Weighted Anderson clusters for the spin-(½, 1) Heisenberg ladder with unequal legs, and with four-spin exchange

Each cell n ∈ ℤ has spins aₙ and bₙ of lengths ½ and 1 (ħ = 1), and

H = Σₙ [aₙ·aₙ₊₁ + 0.5 bₙ·bₙ₊₁ + 2 aₙ·bₙ − 0.25 (aₙ·aₙ₊₁)(bₙ·bₙ₊₁)].

Bound the ground-state energy per cell, e, by sharing each coupling among its copies in a finite cluster, equally and then optimally.

Gaps come from the printed, rounded bounds.

If the translates of K add up to H, then e is at least K's lowest level. All bounds are verified and rounded outwards. On the consecutive sites a₁, b₁, a₂, b₂ (written a₁…b₂), equal shares give

K = a₁·a₂ + (1/2) b₁·b₂ + a₁·b₁ + a₂·b₂ − (1/4) (a₁·a₂)(b₁·b₂).

For total spin 0, with a₁ + b₁ of length ½ or 3/2, the matrix is [[−17/6, −31√2/48], [−31√2/48, −23/48]]. The sectors of K begin at −(53 + √2273)/32 ≈ −3.1461 for total spin 0 (2 multiplets), −2.360 for 1 (4), −0.607 for 2 (3) and 1.6875 for 3 (1). So e ≥ −3.147.

On b₁…b₃, equal shares give

K = a₂·a₃ + (1/4) (b₁·b₂ + b₂·b₃) + a₂·b₂ + a₃·b₃ − (1/4) (a₂·a₃)(b₂·b₃).

The sectors of K begin at −2.502 for total spin 0 (4 multiplets), −2.8821 for 1 (9), −2.120 for 2 (8), −0.497 for 3 (4) and 1.6875 for 4 (1). So e ≥ −2.883.

The lowest multiplet has ⟨b₁·b₂⟩ = −1.05 and ⟨b₂·b₃⟩ = −1.37; ⟨a₂·b₂⟩ = −0.855 and ⟨a₃·b₃⟩ = −0.873. To first order, moving part of a positive coupling to a copy with a higher mean raises the level. Optimizing and rounding gives

K = a₂·a₃ + 0.3 b₁·b₂ + 0.2 b₂·b₃ + 1.3 a₂·b₂ + 0.7 a₃·b₃ − 0.25 (a₂·a₃)(b₂·b₃).

The sectors of K begin at −2.559 for total spin 0, −2.870 for 1, −2.100 for 2, −0.761 for 3 and 1.6875 for 4. So e ≥ −2.870.

Matrix-product states of bond dimension χ give e ≤ −2.510 (χ = 2), −2.669 (χ = 4), −2.700 (χ = 8), −2.705 (χ = 16) and −2.706 (χ = 32 to 48). For 9 of the 14 clusters tried, picked by their results, the table has the lower bound with equal shares, that level's total spin, and the bound with optimized shares. A gap is the distance to −2.706 as a fraction of |e| ≈ 2.706.

cluster | spins | states | equal shares | total spin | gap | optimized | gap | time
a₁…b₂ | 4 | 36 | −3.147 | 0 | 16% | −3.147 | 16% | 0.01 s
b₁…b₃ | 5 | 108 | −2.883 | 1 | 6.5% | −2.870 | 6.1% | 0.02 s
b₁…a₄ | 6 | 216 | −2.800 | 3/2 | 3.5% | −2.795 | 3.3% | 0.06 s
a₁…a₄ | 7 | 432 | −2.799 | 1 | 3.4% | −2.777 | 2.6% | 0.1 s
a₁…b₄ | 8 | 1296 | −2.843 | 0 | 5.1% | −2.774 | 2.5% | 0.4 s
a₁…a₅ | 9 | 2592 | −2.804 | ½ | 3.6% | −2.760 | 2.0% | 0.6 s
b₁…b₅ | 9 | 3888 | −2.777 | 1 | 2.6% | −2.746 | 1.5% | 0.9 s
b₁…a₆ | 10 | 7776 | −2.753 | 3/2 | 1.7% | −2.740 | 1.3% | 2 s
a₁…a₆ | 11 | 15552 | −2.762 | 1 | 2.1% | −2.735 | 1.1% | 7 s

So −2.735 ≤ e ≤ −2.706. The lower bound comes from the row a₁…a₆, whose shares are listed below. On a₁…a₅ optimizing gains 0.044. With the rest kept equal, reweighting aₙ·aₙ₊₁ alone recovers 3% of the unrounded gain; bₙ·bₙ₊₁ alone, 43%; aₙ·bₙ alone, 31%; (aₙ·aₙ₊₁)(bₙ·bₙ₊₁) alone, 7% (separate gains need not add up).

On a₁…a₆, the rounded shares below, listed from left to right, prove e ≥ −2.735. At the optimum, some state of the lowest level gives all copies of a term one mean. The means are uncertified.

term | copies' means at equal shares | new shares | common mean at the optimum | trial state
aₙ·aₙ₊₁ | −0.25, −0.22, −0.23, −0.24, −0.23 | 0, 0.23, 0.36, 0.29, 0.12 | −0.222 | −0.214
bₙ·bₙ₊₁ | −1.29, −1.00, −1.05, −1.24 | 0.08, 0.16, 0.17, 0.09 | −1.105 | −1.061
aₙ·bₙ | −0.95, −0.90, −0.90, −0.90, −0.91 | 0.01, 0.4, 0.71, 0.62, 0.26 | −0.917 | −0.919
(aₙ·aₙ₊₁)(bₙ·bₙ₊₁) | 0.57, 0.49, 0.50, 0.54 | −0.07, −0.09, −0.06, −0.03 | 0.505 | 0.496

Periodic rings have the uncertified energies per cell −2.7706 for 4 cells (below [−2.735, −2.706]), −2.6209 for 5 (above) and −2.7325 for 6 (inside).

With coupling J on (aₙ·aₙ₊₁)(bₙ·bₙ₊₁), the cluster b₁…b₃ has these rounded best shares. The upper bounds use χ ≤ 16.

J | equal-share bound | shares of bₙ·bₙ₊₁ | aₙ·bₙ | e ≥ | e ≤
−0.125 | −2.792 | 0.3, 0.2 | 1.3, 0.7 | −2.785 | −2.644
−0.375 | −2.980 | 0.35, 0.15 | 1.35, 0.65 | −2.962 | −2.768
−0.5 | −3.086 | 0.35, 0.15 | 1.35, 0.65 | −3.056 | −2.832
−0.75 | −3.317 | 0.4, 0.1 | 1.4, 0.6 | −3.258 | −2.964